Certifying the spin gap of a C₁₂H₁₂ non-Kekulé diradical with one square in the Pariser–Parr–Pople model

The molecule is C₁₂H₁₂, with the SMILES [CH2]C=CC(=CC1=CC=C1)C([CH2])=C. Its 12 carbons, numbered in that order, have one π orbital each, and the 12 bonds are 1–2–…–9, 10–11, 4–10, 6–9 and 10–12. The Hamiltonian is H = −t Σ hᵢⱼ + U Σ nᵢ↑nᵢ↓ + Σ Vᵢⱼ(nᵢ − 1)(nⱼ − 1), where hᵢⱼ = Σσ (c†ᵢσ cⱼσ + h.c.) hops along a bond. Here t = 2.4 eV and U = 11.26 eV. The geometry is idealized as flat, with bonds of 1.4 Å, regular rings, radial bonds from the rings and 120° angles in the chains; 1–2–3–4, 2–3–4–5, 10–4–5–6, 3–4–10–11 and 4–5–6–9 are trans. The last sum has each pair of atoms once. At r Å apart, Vᵢⱼ is Ohno's form U/√(1 + (Ur/14.4)²) rounded to 0.01 eV, which at the shortest distances gives 7.59 eV at 1.40 Å, 6.11 eV at 1.98 Å and 5.25 eV at 2.425 Å.

For 12 π electrons in this finite lattice model, E(S) is the lowest energy with total spin S. Which spin lies lowest, and by how much?

Bounds are rounded outwards (lower ones down, upper ones up). Gaps and ratios come from the rounded numbers.

The Hückel levels are ±5.436, ±4.711, ±3.394, ±2.282, ±0.803 and 0 (twice) eV, so 12 free electrons leave an open shell, with two in the two orbitals at 0 eV. That level is spanned by |7⟩ − |9⟩ and |11⟩ − |12⟩, which share no atom. Atoms 1, 3, 5, 7, 9 and 10 form one sublattice, against six in the other, so Ovchinnikov's rule suggests S = 0. The table has the first four of the seven possible spins.

S | multiplets | free electrons | E(S) ≤ (Lanczos vector)
0 | 226,512 | −33.25 | −23.6413
1 | 382,239 | −33.25 | −23.6179
2 | 196,625 | −31.65 | −22.4112
3 | 44,044 | −27.08 | −19.1491

The trial states suggest Δ = E(1) − E(0) ≈ 0.0234 eV, but a positive lower bound on Δ needs a lower bound on E(1) above −23.6413 eV. We minimize ⟨H⟩ over moments for which ⟨A†B⟩ is a positive semidefinite matrix, and verify the dual solution in interval arithmetic. The sector enters as ⟨A†Z⟩ = 0 for Z = Σnᵢ − 12 and the total Sᶻ − S and S⁺, which annihilate a multiplet's top state. Moments are averaged over particle–hole conjugation. Rung 0 draws A and B from 1, cᵢσ, nᵢ, nᵢ↑nᵢ↓, cᵢ↑cᵢ↓ and the spins Sᵢ, and each later rung adds a family, all together with adjoints, spin-rotated images and i ↔ j.

rung | added | moments | seconds | E(0) ≥ | E(1) ≥ | Δ ≥ | Δ ≤
0 | – | 312 and 552 | 0.4 | −33.2530 | −33.2530 | −9.6117 | 9.6351
1 | nᵢ↓cᵢ↑ on the 12 atoms | 408 and 750 | 0.8 | −28.3098 | −28.0348 | −4.3935 | 4.6919
2 | c†ᵢσ cⱼσ′ and cᵢσ cⱼσ′ on the 12 bonds | 873 and 1860 | 5.9 | −25.6517 | −25.2777 | −1.6364 | 2.0338
3 | Sᶻᵢcⱼ↑ + S⁻ᵢcⱼ↓ on the 12 bonds | 1215 and 2544 | 13 | −24.8234 | −24.5996 | −0.9583 | 1.2055
4 | nᵢcⱼ↑ on the 12 bonds | 1761 and 3649 | 36 | −24.4492 | −24.3194 | −0.6781 | 0.8313

No rung proves Δ > 0: the last leaves 0.7015 eV between the bounds on E(1), which is 30 times the expected gap. The differences of each rung's two lower bounds, 0.2750, 0.3740, 0.2238 and 0.1298 eV from rung 1 on, are only estimates. At rung 2, a rotation-invariant mixture with only ⟨S²⟩ ≥ 2 has 873 moments and gives E(1) ≥ −25.6422 eV, a loss of 0.3645 eV. Keeping Sᶻ = 1 but dropping the condition on S⁺ gives −25.2977 eV, a loss of 0.0200 eV.

Some uncertified moments at rung 4, beside the trial states', are:

moment | S = 0, optimum | S = 0, trial | S = 1, optimum | S = 1, trial
⟨Sᶻ₁⟩ | 0.000 | 0.000 | 0.049 | 0.0001
⟨Sᶻ₂⟩ | 0.000 | 0.000 | −0.006 | 0.001
⟨Sᶻ₃⟩ | 0.000 | 0.000 | 0.034 | −0.002
⟨Sᶻ₄⟩ | 0.000 | 0.000 | 0.009 | 0.007
⟨Sᶻ₅⟩ | 0.000 | 0.000 | 0.018 | 0.027
⟨Sᶻ₆⟩ | 0.000 | 0.000 | −0.004 | −0.025
⟨Sᶻ₇⟩ | 0.000 | 0.000 | 0.222 | 0.274
⟨Sᶻ₈⟩ | 0.000 | 0.000 | −0.020 | −0.065
⟨h₁₂⟩ | 1.546 | 1.644 | 1.543 | 1.652
⟨h₂₃⟩ | 1.005 | 0.877 | 1.004 | 0.866
⟨h₃₄⟩ | 1.271 | 1.381 | 1.274 | 1.403
⟨h₄₅⟩ | 1.004 | 0.887 | 1.008 | 0.872
⟨h₄,₁₀⟩ | 0.770 | 0.658 | 0.738 | 0.642
⟨h₅₆⟩ | 1.345 | 1.426 | 1.345 | 1.440
⟨h₆₇⟩ | 0.769 | 0.697 | 0.766 | 0.690
⟨h₆₉⟩ | 0.757 | 0.689 | 0.754 | 0.683
electrons per orbital at −2.282 | 1.919 | 1.891 | 1.909 | 1.893
electrons per orbital at −0.803 | 1.707 | 1.748 | 1.696 | 1.770
electrons per orbital at 0.000 | 1.000 | 1.000 | 1.000 | 1.000
electrons per orbital at 0.803 | 0.293 | 0.252 | 0.304 | 0.230

For the plain Hubbard model on the same graph, in units of t, the first rungs give these lower bounds on Δ.

model | E(0) ≤ | E(1) ≤ | difference | rung 1 | rung 2 | rung 3
Hubbard, U = 1t | −11.338 | −11.337 | 0.001 | −0.230 | −0.222 | −0.078
Hubbard, U = 2t | −9.290 | −9.281 | 0.009 | −0.581 | −0.541 | −0.194
Hubbard, U = 4t | −6.472 | −6.436 | 0.036 | −0.980 | −0.901 | −0.322